Lattice gas on a chain with the infinite-range repulsion 1296/r⁴, altered at short range

Each site of an infinite chain holds at most one classical particle, and every pair at distance r costs V(r) = 1296/r⁴, except that V(4) = 81. Bound the least energy per site, E₀, over all configurations of density θ = 4/11, 3/8, 2/5 or 5/9.

Bounds, including those on the terms of a sum, are rounded outwards (lower ones down, upper ones up). Gaps come from the printed bounds.

Number the particles along the chain. The distance from one to its k-th successor is an integer with mean k/θ. If a potential U is convex, Jensen's inequality says that it costs least when that distance takes only the two nearest integers. Summing over k gives Hubbard's lower bound.

Here V = 1296, 81, 16, 81, 2.0736, 1, … is not convex, as its second difference is −143.9264 at r = 4. The greatest convex U below V differs from it in U(4) = 9.0368.

Another bound treats distances below R exactly, by a linear program over the frequencies of R-site windows. The positive tail can be dropped, or kept as a convex potential by extending it linearly inwards. For R = 5 the extension is 6.368, 5.2944, 4.2208 and 3.1472 at r = 1, 2, 3 and 4, which leaves 1289.632, 75.7056, 11.7792 and 77.8528 for the windows. Hubbard's bound on the convex part is then added to theirs.

At θ = 4/11, k = 1 to 4 cost at least (U(2) + 3U(3))/4 = 32.25, (U(5) + U(6))/2 = 1.5368, (3U(8) + U(9))/4 ≥ 0.2866 and U(11) ≥ 0.0885 per particle. Each further 4 in k adds 11 to the distances, and all those terms add at least 0.0815. The sum, times θ, gives E₀ ≥ 12.452. Particles at ⌊k/θ⌋ repeat 10100100100 and have just these distances, at all of which U = V, so they are a ground state, and the same series, rounded up, gives E₀ ≤ 12.453.

At θ = 3/8, k = 1 to 3 cost at least (U(2) + 2U(3))/3 ≥ 37.666, (2U(5) + U(6))/3 ≥ 1.715 and U(8) ≥ 0.316 per particle. Each further 3 in k adds 8 to the distances, and all those terms add at least 0.194. The sum, times θ, gives E₀ ≥ 14.959. Particles at ⌊k/θ⌋ repeat 10100100 and have just these distances, at all of which U = V, so they are a ground state, and the same series, rounded up, gives E₀ ≤ 14.960.

At θ = 2/5, k = 1 to 2 cost at least (U(2) + U(3))/2 = 48.5 and U(5) ≥ 2.073 per particle. Each further 2 in k adds 5 to the distances, and all those terms add at least 0.677. The sum, times θ, gives E₀ ≥ 20.500. Particles at ⌊k/θ⌋ repeat 10100 and have just these distances, at all of which U = V, so they are a ground state, and the same series, rounded up, gives E₀ ≤ 20.501.

At θ = 5/9, k = 1 to 5 cost at least (U(1) + 4U(2))/5 = 324, (2U(3) + 3U(4))/5 ≥ 11.822, (3U(5) + 2U(6))/5 ≥ 1.644, (4U(7) + U(8))/5 ≥ 0.495 and U(9) ≥ 0.197 per particle. Each further 5 in k adds 9 to the distances, and all those terms add at least 0.246. The sum, times θ, gives E₀ ≥ 188.00. The most even pattern, 110101010 repeated, has E ≤ 212.00. No period of up to 18 sites does better. So Hubbard's bound leaves a gap of 11% of that energy. The table gives the lower bounds from windows, with their gaps.

R | tail dropped | tail kept
5 | 210.55 (0.68%) | 211.99 (0.0047%)
6 | 211.24 (0.36%) | 211.99 (0.0047%)
8 | 211.70 (0.14%) | 211.99 (0.0047%)
10 | 211.84 (0.075%) | 211.99 (0.0047%)

So 211.99 ≤ E₀ ≤ 212.00, which meet to within rounding.

The linear programs took 0.2 s.